Two proposed lower bounds for 9 electrons (5 up, 4 down) in a 2D trap

In the 2D continuum and in oscillator units, 9 electrons (5 up, 4 down) have H = Σ (pᵢ² + rᵢ²)/2 + Σ 0.3/rᵢⱼ, with 36 pairs. E is the lowest energy.
Test these claims.
(a) Use 1/r ≥ 3/(2·2.3) − r²/(2·2.3³). Each electron's 8 partners reduce its spring constant by 2.4/2.3³, and the terms rᵢ·rⱼ average to zero, so E ≥ 19·√(1 − 2.4/2.3³) + 16.2/2.3.
(b) Use 1/r ≥ 3/(2·2.3) − r²/(2·2.3³). An antisymmetric state of 9 fermions needs 17 quanta, so E ≥ 1 + 25·√(1 − 2.7/2.3³) + 16.2/2.3.

Final and intermediate bounds are rounded outwards (lower ones down, upper ones up) unless marked otherwise, with their coefficients rounded in the safe direction. The gap comes from the printed bounds.

1. A determinant. Fill the unit oscillator's orbitals, labelled by right and left circular quanta: (0,0) (1,0) (0,1) (2,0) (0,2) for spin up; (0,0) (1,0) (0,1) (2,0) for spin down. The pair distribution follows from the form factors ⟨a|e^(ik·r)|b⟩, quoted without e^(−x/2), where x = k²/2. Each mode contributes the Laguerre polynomial Lₙ(y) on the diagonal, and the squared modulus (m!/n!)y^(n−m)[Lₘ^(n−m)(y)]² between m < n quanta, with y = x/2. The squared form factors between different orbitals are x/2 for (0,0)(1,0), (0,0)(0,1); x²/8 for (0,0)(2,0), (0,0)(0,2); x²/4 for (1,0)(0,1); x − x²/2 + x³/16 for (1,0)(2,0), (0,1)(0,2); x³/16 for (1,0)(0,2), (0,1)(2,0); x⁴/64 for (2,0)(0,2).
The diagonal form factors sum to 9 − 5x + 3x²/8, whose square is 81 − 90x + 127x²/4 − 15x³/4 + 9x⁴/64.
Exchange removes the sum of all squared moduli, 5 + 2x² + x⁴/16 (spin up) and 4 + 3x²/2 + x⁴/64 (spin down).
Halving the rest, Σ⟨e^(ik·rᵢⱼ)⟩ = (36 − 45x + 113x²/8 − 15x³/8 + x⁴/32)e^(−x). By Fourier transformation, xʲe^(−x) adds to ⟨rˢ⟩ the Gaussian's value times (−s/2)(1 − s/2)…(j − 1 − s/2).
In Σ⟨1/rᵢⱼ⟩ the powers of x count as 1, 1/2, 3/4, 15/8, … times √(π/2), which gives (36 − 45/2 + 339/32 − 225/64 + 105/512)·√(π/2) ≤ 26.048.
No particle can lose a quantum, so the centre of mass is in its ground state, and the relative motion has the oscillator energy 10 + 8 = 18, half of it kinetic.

2. The upper bound. Stretching only the relative coordinates by t gives ⟨H⟩ ≤ 1 + 9/t² + 9t² + 7.8144/t. At t = 1.1, E ≤ 26.433.

3. A bound that holds. 1/r is convex in r², so 1/r ≥ 3/(2d) − r²/(2d³) for any d > 0, which leaves a solvable oscillator. The sum of rᵢⱼ² is the particle number times the sum of squared distances from the centre of mass, so only the relative modes soften, to a frequency Ω. Here Ω² = 1 − 2.7/d³ and the constant is 16.2/d. Filling shells, the relative modes give at least 18Ω. At and near the optimized d:
d = 2: Ω = √(1 − 2.7/2³) ≥ 0.8139 and E ≥ 1 + 18·0.8139 + 16.2/2 ≥ 23.750
d = 2.3: Ω = √(1 − 2.7/2.3³) ≥ 0.8820 and E ≥ 1 + 18·0.8820 + 16.2/2.3 ≥ 23.919
d = 2.8: Ω = √(1 − 2.7/2.8³) ≥ 0.9364 and E ≥ 1 + 18·0.9364 + 16.2/2.8 ≥ 23.640

4. The claims.
(a) comes to about 24.067, which the bounds here don't decide. The argument fails. Σ rᵢ·rⱼ over pairs can be as low as −Σ rᵢ²/2, which replaces 8 by 9 for the relative modes.
(b) comes to 30.095 (rounded down), and is false: the trial state lies at least 3.662 below it. The spatial function is antisymmetric only within the 5 up and the 4 down, which needs ten quanta.

Result: 23.919 ≤ E ≤ 26.433. The gap is 33.8% of the trial energy's rise above the free level, 26.433 − 19 = 7.433.